Density-matrix bounds for H₂SiPH as the orbital space grows

The model geometry is planar Cs, with these bond lengths in Å: Si–P 2.07; Si–H1 1.49; Si–H2 1.49; P–H3 1.43. Angles: H1–Si–P 122°, H2–Si–P 127°, H3–P–Si 91°. Dihedral: H1–Si–P–H3 180°. H(M) is the Coulomb Hamiltonian of 10 electrons in the 5 highest filled orbitals of restricted Hartree–Fock/def2-SVP and the first M − 5 of their MP2 natural virtual orbitals, with 11 inner orbitals (9 a′, 2 a″) kept full. This finite model is defined by its integrals in double precision, and its lower bounds say nothing about the continuum.

Orbitals (Cs labels; main atomic weights; outer means beyond the valence shells):
1 (a′): σ(Si–H); Si 3s 31%, H1 1s 18%, H2 1s 17%
2 (a′): σ(Si–H); Si 3p 40%, H2 1s 28%, H1 1s 15%
3 (a′): σ(Si–P, Si–H, P–H); P 3p 34%, H3 1s 24%, H1 1s 19%
4 (a′): σ(Si–P); P 3p 62%, P 3s 17%
5 (a″): π(Si–P); P 3p 63%, Si 3p 36%
6 (a″): π*(Si–P); Si 3p 59%, P 3p 37%
7 (a′): σ*(Si–P); P 3p 41%, Si 3s 22%, Si 3p 12%
8 (a′): σ*(Si–H); Si 3p 37%, H1 1s 13%, non-valence 34%
9 (a′): σ*(P–H3); H3 1s 26%, P 3p 26%, Si 3s 10%, non-valence 21%
10 (a′): partly outer
11 (a″): outer

E(M) is its lowest singlet eigenvalue, in millihartree (mEh) from the Hartree–Fock determinant Φ, at −631.1723 hartree. How tight are the lower bounds at M = 6, 7, 8, 9, 10 and 11, and does a bound for one space hold in the next?

Energy bounds are rounded outwards (lower ones down, upper ones up), and the tabulated MP2, CCSD and CCSD(T) energies towards E. The gaps and percentages that follow come from the printed numbers, and are rounded up where marked ≤.

⟨H⟩ is linear in the one- and two-electron density matrices (the moments), so its minimum under conditions that every state obeys is a lower bound, here certified in interval arithmetic. The minimizing moments are called the optimum. With annihilators a, occupations n = a†a and their total N, ⟨B†B⟩ ≥ 0 for any linear combination B of monomials aa (D), a†a† (Q) or a†a (G). For aaa (T1) or a†aa (T2), the three-electron terms cancel in ⟨B†B + BB†⟩ ≥ 0. The moments are spin-invariant, and obey the sum rules ⟨X(N − 10)⟩ = ⟨XS_z⟩ = 0 for X = 1 or a†a.

The MP2 occupations of orbitals 6 to 11 are 0.046, 0.028, 0.018, 0.016, 0.013, 0.010. Full CI gives the trial states Ψ, which are numerically exact.
M | determinants | totally symmetric singlet functions | distinct moments | E ≤
6 | C(6,5)² = 36 | 13 | 204 | −19.2132
7 | C(7,5)² = 441 | 106 | 365 | −36.7818
8 | C(8,5)² = 3,136 | 616 | 616 | −49.881
9 | C(9,5)² = 15,876 | 2,744 | 990 | −65.374
10 | C(10,5)² = 63,504 | 9,996 | 1,526 | −78.46
11 | C(11,5)² = 213,444 | 30,744 | 2,041 | −89.57

Lower bounds, each with its gap over the correlation energy −E(M) and its seconds (– was not run):
M | DQ | DQG | DQG+T1 | DQG+T1+T2
6 | −19.2133 (≤ 0.00053%, 0.02) | −19.2133 (≤ 0.00053%, 0.05) | −19.2133 (≤ 0.00053%, 0.09) | −19.2133 (≤ 0.00053%, 0.4)
7 | −102.5 (179%, 0.06) | −38.81 (5.5%, 0.1) | −37.926 (3.1%, 0.2) | −36.8294 (0.13%, 1.5)
8 | −231.7 (365%, 0.2) | −56.41 (13%, 0.3) | −52.86 (6.0%, 0.6) | −50.086 (0.41%, 5.7)
9 | −373 (471%, 0.6) | −81.33 (24%, 1.0) | −71.21 (8.9%, 2.4) | −65.773 (0.61%, 20)
10 | −692 (782%, 2.0) | −104.1 (33%, 2.6) | −88.30 (13%, 5.9) | –
11 | −820 (815%, 2.4) | −119.8 (34%, 3.4) | −102.84 (15%, 12) | –
At M = 6 there are only two holes, for which Q is exact.

At M = 7 (moments are uncertified), the DQG optimum violates T1, for example on orbitals 3 [σ(Si–P, Si–H, P–H)], 4 [σ(Si–P)], 5 [π(Si–P)], 6 [π*(Si–P)] and 7 [σ*(Si–P)]. Take B₁ = a₄↑a₃↓a₃↑, B₂ = a₅↓a₅↑a₄↑, B₃ = a₆↓a₆↑a₄↑ and B₄ = a₇↓a₇↑a₄↑ (braces are anticommutators).
rounded mean of | Ψ | DQG
{B₁†, B₁} = n₃↑n₃↓n₄↑ + (1−n₃↑)(1−n₃↓)(1−n₄↑) = 1 − n₃↑ − n₃↓ − n₄↑ + n₃↑n₃↓ + n₃↑n₄↑ + n₃↓n₄↑ | 0.9831 | 0.9830
{B₂†, B₂} = n₄↑n₅↑n₅↓ + (1−n₄↑)(1−n₅↑)(1−n₅↓) | 0.9519 | 0.9501
{B₃†, B₃} = n₄↑n₆↑n₆↓ + (1−n₄↑)(1−n₆↑)(1−n₆↓) | 0.0339 | 0.0354
{B₄†, B₄} = n₄↑n₇↑n₇↓ + (1−n₄↑)(1−n₇↑)(1−n₇↓) | 0.0054 | 0.0045
{B₁†, B₂} = [n₄↑ + (1−n₄↑)]a†₃↑a†₃↓a₅↓a₅↑ = a†₃↑a†₃↓a₅↓a₅↑ | 0.0014 | −0.0003
{B₁†, B₃} = [n₄↑ + (1−n₄↑)]a†₃↑a†₃↓a₆↓a₆↑ = a†₃↑a†₃↓a₆↓a₆↑ | −0.0047 | 0.0058
{B₁†, B₄} = [n₄↑ + (1−n₄↑)]a†₃↑a†₃↓a₇↓a₇↑ = a†₃↑a†₃↓a₇↓a₇↑ | −0.0353 | −0.0437
{B₂†, B₃} = [n₄↑ + (1−n₄↑)]a†₅↑a†₅↓a₆↓a₆↑ = a†₅↑a†₅↓a₆↓a₆↑ | −0.1641 | −0.1688
{B₂†, B₄} = [n₄↑ + (1−n₄↑)]a†₅↑a†₅↓a₇↓a₇↑ = a†₅↑a†₅↓a₇↓a₇↑ | −0.0180 | −0.0154
{B₃†, B₄} = [n₄↑ + (1−n₄↑)]a†₆↑a†₆↓a₇↓a₇↑ = a†₆↑a†₆↓a₇↓a₇↑ | 0.0071 | 0.0071
For B = B₁ − 2B₂ − 11B₃ + 16B₄, the last column gives ⟨B†B + BB†⟩ = 0.9830 + 4×0.9501 + 121×0.0354 + 256×0.0045 + 4×0.0003 − 22×0.0058 − 32×0.0437 − 44×0.1688 + 64×0.0154 − 352×0.0071 = −0.2468, against 0.6756 in Ψ. Alone, this 4×4 block gains next to nothing.

At M = 7, the DQG optimum violates T2, for example on orbitals 4 [σ(Si–P)], 5 [π(Si–P)], 6 [π*(Si–P)] and 7 [σ*(Si–P)]. Take B₁ = a†₇↓a₅↑a₄↑, B₂ = a†₄↓a₆↑a₄↑ and B₃ = a†₅↓a₇↑a₄↑.
rounded mean of | Ψ | DQG
{B₁†, B₁} = n₄↑n₅↑(1−n₇↓) + (1−n₄↑)(1−n₅↑)n₇↓ = n₇↓ + n₄↑n₅↑ − n₄↑n₇↓ − n₅↑n₇↓ | 0.9505 | 0.9497
{B₂†, B₂} = n₄↑(1−n₄↓)n₆↑ + (1−n₄↑)n₄↓(1−n₆↑) | 0.0061 | 0.0049
{B₃†, B₃} = n₄↑(1−n₅↓)n₇↑ + (1−n₄↑)n₅↓(1−n₇↑) | 0.0041 | 0.0035
{B₁†, B₂} = [n₄↑ + (1−n₄↑)]a†₄↓a†₅↑a₇↓a₆↑ = a†₄↓a†₅↑a₇↓a₆↑ | −0.0513 | −0.0528
{B₁†, B₃} = −[n₄↑ + (1−n₄↑)]a†₅↑a†₅↓a₇↓a₇↑ = −a†₅↑a†₅↓a₇↓a₇↑ | 0.0180 | 0.0154
{B₂†, B₃} = −[n₄↑ + (1−n₄↑)]a†₅↓a†₆↑a₇↑a₄↓ = −a†₅↓a†₆↑a₇↑a₄↓ | −0.0036 | −0.0042
For B = B₁ + 16B₂ + 13B₃, the last column gives ⟨B†B + BB†⟩ = 0.9497 + 256×0.0049 + 169×0.0035 − 32×0.0528 + 26×0.0154 − 416×0.0042 = −0.2408, against 0.5338 in Ψ. Alone, this 3×3 block gives E ≥ −38.772, closing 1.9% of the gap.

At M = 8, the DQG optimum violates T1, for example on orbitals 1 [σ(Si–H)], 3 [σ(Si–P, Si–H, P–H)], 4 [σ(Si–P)], 5 [π(Si–P)], 6 [π*(Si–P)], 7 [σ*(Si–P)] and 8 [σ*(Si–H)]. Take B₁ = a₇↓a₇↑a₅↑, B₂ = a₈↓a₆↑a₃↑, B₃ = a₇↑a₆↑a₄↓ and B₄ = a₇↑a₆↑a₁↓, with {B₁†, B₂} = 0.
rounded mean of | Ψ | DQG
{B₁†, B₁} = n₅↑n₇↑n₇↓ + (1−n₅↑)(1−n₇↑)(1−n₇↓) = 1 − n₅↑ − n₇↑ − n₇↓ + n₅↑n₇↑ + n₅↑n₇↓ + n₇↑n₇↓ | 0.03433 | 0.03607
{B₂†, B₂} = n₃↑n₆↑n₈↓ + (1−n₃↑)(1−n₆↑)(1−n₈↓) | 0.00550 | 0.00823
{B₃†, B₃} = n₄↓n₆↑n₇↑ + (1−n₄↓)(1−n₆↑)(1−n₇↑) | 0.00643 | 0.00474
{B₄†, B₄} = n₁↓n₆↑n₇↑ + (1−n₁↓)(1−n₆↑)(1−n₇↑) | 0.00273 | 0.00420
{B₁†, B₃} = −[n₇↑ + (1−n₇↑)]a†₅↑a†₇↓a₆↑a₄↓ = −a†₅↑a†₇↓a₆↑a₄↓ | −0.00937 | −0.01049
{B₁†, B₄} = −[n₇↑ + (1−n₇↑)]a†₅↑a†₇↓a₆↑a₁↓ = −a†₅↑a†₇↓a₆↑a₁↓ | −0.00079 | −0.00066
{B₂†, B₃} = [n₆↑ + (1−n₆↑)]a†₃↑a†₈↓a₇↑a₄↓ = a†₃↑a†₈↓a₇↑a₄↓ | 0.00292 | 0.00402
{B₂†, B₄} = [n₆↑ + (1−n₆↑)]a†₃↑a†₈↓a₇↑a₁↓ = a†₃↑a†₈↓a₇↑a₁↓ | 0.00035 | 0.00100
{B₃†, B₄} = [n₆↑n₇↑ − (1−n₆↑)(1−n₇↑)]a†₄↓a₁↓ = −(1 − n₆↑ − n₇↑)a†₄↓a₁↓ | 0.00064 | −0.00130
For B = B₁ − B₂ + 3B₃ + B₄, the last column gives ⟨B†B + BB†⟩ = 0.03607 + 0.00823 + 9×0.00474 + 0.00420 − 6×0.01049 − 2×0.00066 − 6×0.00402 − 2×0.00100 − 6×0.00130 = −0.00702, against 0.02825 in Ψ. Alone, this 4×4 block gives E ≥ −56.39, closing 0.3% of the gap.

At M = 8, the DQG optimum violates T2, for example on orbitals 3 [σ(Si–P, Si–H, P–H)], 5 [π(Si–P)] and 6 [π*(Si–P)]. Take B₁ = a†₃↓a₅↑a₃↑ and B₂ = a†₆↓a₆↑a₅↑.
rounded mean of | Ψ | DQG
{B₁†, B₁} = n₃↑(1−n₃↓)n₅↑ + (1−n₃↑)n₃↓(1−n₅↑) = n₃↓ − n₃↑n₃↓ + n₃↑n₅↑ − n₃↓n₅↑ | 0.0036 | 0.0018
{B₂†, B₂} = n₅↑n₆↑(1−n₆↓) + (1−n₅↑)(1−n₆↑)n₆↓ | 0.0013 | 0.0008
{B₁†, B₂} = −[n₅↑ + (1−n₅↑)]a†₃↑a†₆↓a₆↑a₃↓ = −a†₃↑a†₆↓a₆↑a₃↓ | −0.0005 | −0.0017
In the last column the cross term's size exceeds the Cauchy–Schwarz limit √(0.0018×0.0008) = 0.0012. For B = B₁ + B₂, ⟨B†B + BB†⟩ = 0.0018 + 0.0008 − 2×0.0017 = −0.0008, against 0.0039 in Ψ. Alone, this 2×2 block gains next to nothing.

The best bounds enclose the fall in E at each step. The last two columns name the first trial state that lies below the smaller space's lower bound.
step | at least | at most | undercuts DQG | undercuts DQ
6 → 7 | −19.2133 − (−36.7818) = 17.5685 | −19.2132 − (−36.8294) = 17.6162 | M = 7 | M = 7
7 → 8 | −36.8294 − (−49.881) = 13.0516 | −36.7818 − (−50.086) = 13.3042 | M = 8 | none here
8 → 9 | −50.086 − (−65.374) = 15.288 | −49.881 − (−65.773) = 15.892 | M = 9 | none here
9 → 10 | −65.773 − (−78.46) = 12.687 | −65.374 − (−88.30) = 22.926 | M = 11 | none here
10 → 11 | −88.30 − (−89.57) = 1.27 | −78.46 − (−102.84) = 24.38 | none here | none here
So a bound does not carry over: the best one for M = 6, 7, 8, 9 or 10 is provably false in the next space.

Floating-point approximations, and the side of E(M) on which the bounds put them:
M | MP2 | CCSD | CCSD(T)
6 | −10.6 above | −19.2132 undecided | −19.2132 undecided
7 | −25.8 above | −36.55 above | −36.654 above
8 | −38.7 above | −49.35 above | −49.67 above
9 | −50.9 above | −64.52 above | −65.07 above
10 | −60.4 above | −77.38 above | −78.06 above
11 | −70.4 above | −88.07 above | −89.05 above
With all 35 virtual orbitals, MP2 gives −174.4.